Two coupled potential curves

(a) A particle on the line with two internal states has H = −d²/dx² + [[V₁, C], [C, V₂]] (ħ²/2m = 1), with V₁ = 4x² + x, V₂ = x² − 2x + 1 and C = 2x. Enclose its lowest energy E₀.
(b) As in (a), with V₂ = x² − 4x + 1.
(c) As in (a), with V₂ = x² − 6x + 1.

Bounds are rounded outwards (lower ones down, upper ones up). Gaps and percentages come from the rounded numbers as printed.

(a) Each channel obeys −d²/dx² ≥ W′ − W² with a W of its own. So with Uᵢ = Vᵢ + Wᵢ′ − Wᵢ², H ≥ E if U₁ > E and (U₁ − E)(U₂ − E) ≥ C² everywhere.

Take W₁ = W₂ = x/2 − 1/2, and E = −1/3. Then
  U₁ − E = 15x²/4 + 3x/2 + 7/12 = (15/4)(x + 1/5)² + 13/30
  U₂ − E = 3x²/4 − 3x/2 + 19/12
  (U₁ − E)(U₂ − E) − C² = 45x⁴/16 − 9x³/2 + x²/8 + 3x/2 + 133/144 = (x + 1/3)²[(45/16)(x − 17/15)² + 81/230] + (9/92)(x − 20/9)²
so E₀ ≥ −1/3 > −0.334.

Take W₁ = 2x/3 − 1/6 and W₂ = 5x/6 − 5/6, and E = 0. Then
  U₁ − E = 32x²/9 + 11x/9 + 23/36 = (32/9)(x + 11/64)² + 205/384
  U₂ − E = 11x²/36 − 11x/18 + 41/36
  (U₁ − E)(U₂ − E) − C² = 88x⁴/81 − 583x³/324 − 217x²/432 + 649x/648 + 943/1296 = (x + 1/2)²[(88/81)(x − 85/64)² + 325/4608] + (1/8)(x − 19/18)² + 475/5184
so E₀ ≥ 0.

Upper bound. Put exp(−a(x − bᵢ)²/2) in channel i, with overlap exp(−a(b₁ − b₂)²/4). For a = 1, b₁ = 3/4 and b₂ = 5/4, the channels' energies are 1/2 + 2 + 3 = 11/2 and 1/2 + 1/2 + 1/16 = 17/16, and their coupling is 2e^(−1/16). So E₀ ≤ 105/32 − √((71/32)² + 4e^(−1/8)) < 0.374.

So 0.000 ≤ E₀ ≤ 0.374, a gap of 35% of the height above the lower adiabatic curve's minimum (1.08). Numerically (uncertified) E₀ ≈ 0.3588. On the same scale the lower bounds −0.334 and 0.000 miss it by 64% and 33%, and the upper by 1.4%.

(b) Take W₁ = W₂ = 3x/4 − 3/2, and E = −37/12. Then
  U₁ − E = 55x²/16 + 13x/4 + 19/12 = (55/16)(x + 26/55)² + 269/330
  U₂ − E = 7x²/16 − 7x/4 + 31/12
  (U₁ − E)(U₂ − E) − C² = 385x⁴/256 − 147x³/32 − 11x²/96 + 45x/8 + 589/144 = (385/256)(x² − 84x/55 − 4/3)² + (3/68)(x − 17/3)² + 3857x²/11220
so E₀ ≥ −37/12 > −3.084.

For a = 1, b₁ = 5/3 and b₂ = 2, the channels' energies are 1/2 + 2 + 115/9 = 275/18 and 1/2 + 1/2 − 3 = −2, and their coupling is 11e^(−1/36)/3. So E₀ ≤ 239/36 − √((311/36)² + 121e^(−1/18)/9) < −2.707.

So −3.084 ≤ E₀ ≤ −2.707, a gap of 37% of the height above the lower adiabatic curve's minimum (1.02). Numerically (uncertified) E₀ ≈ −2.7192. On the same scale the lower bound misses it by 36%, and the upper by 1.2%.

(c) Take W₁ = W₂ = 4x/5 − 12/5, and E = −8. Then
  U₁ − E = 84x²/25 + 121x/25 + 76/25 = (84/25)(x + 121/168)² + 2179/1680
  U₂ − E = 9x²/25 − 54x/25 + 101/25
  (U₁ − E)(U₂ − E) − C² = 756x⁴/625 − 3447x³/625 + 134x²/625 + 8117x/625 + 7676/625 = (756/625)(x² − 383x/168 − 8/3)² + (1849/9200)(x − 184/43)² + 573x²/3220
so E₀ ≥ −8.

For a = 1, b₁ = 11/4 and b₂ = 3, the channels' energies are 1/2 + 2 + 33 = 71/2 and 1/2 + 1/2 − 8 = −7, and their coupling is 23e^(−1/64)/4. So E₀ ≤ 57/4 − √((85/4)² + 529e^(−1/32)/16) < −7.741.

So −8.000 ≤ E₀ ≤ −7.741, a gap of 26% of the height above the lower adiabatic curve's minimum (1.01). Numerically (uncertified) E₀ ≈ −7.7463. On the same scale the lower bound misses it by 25%, and the upper by 0.52%.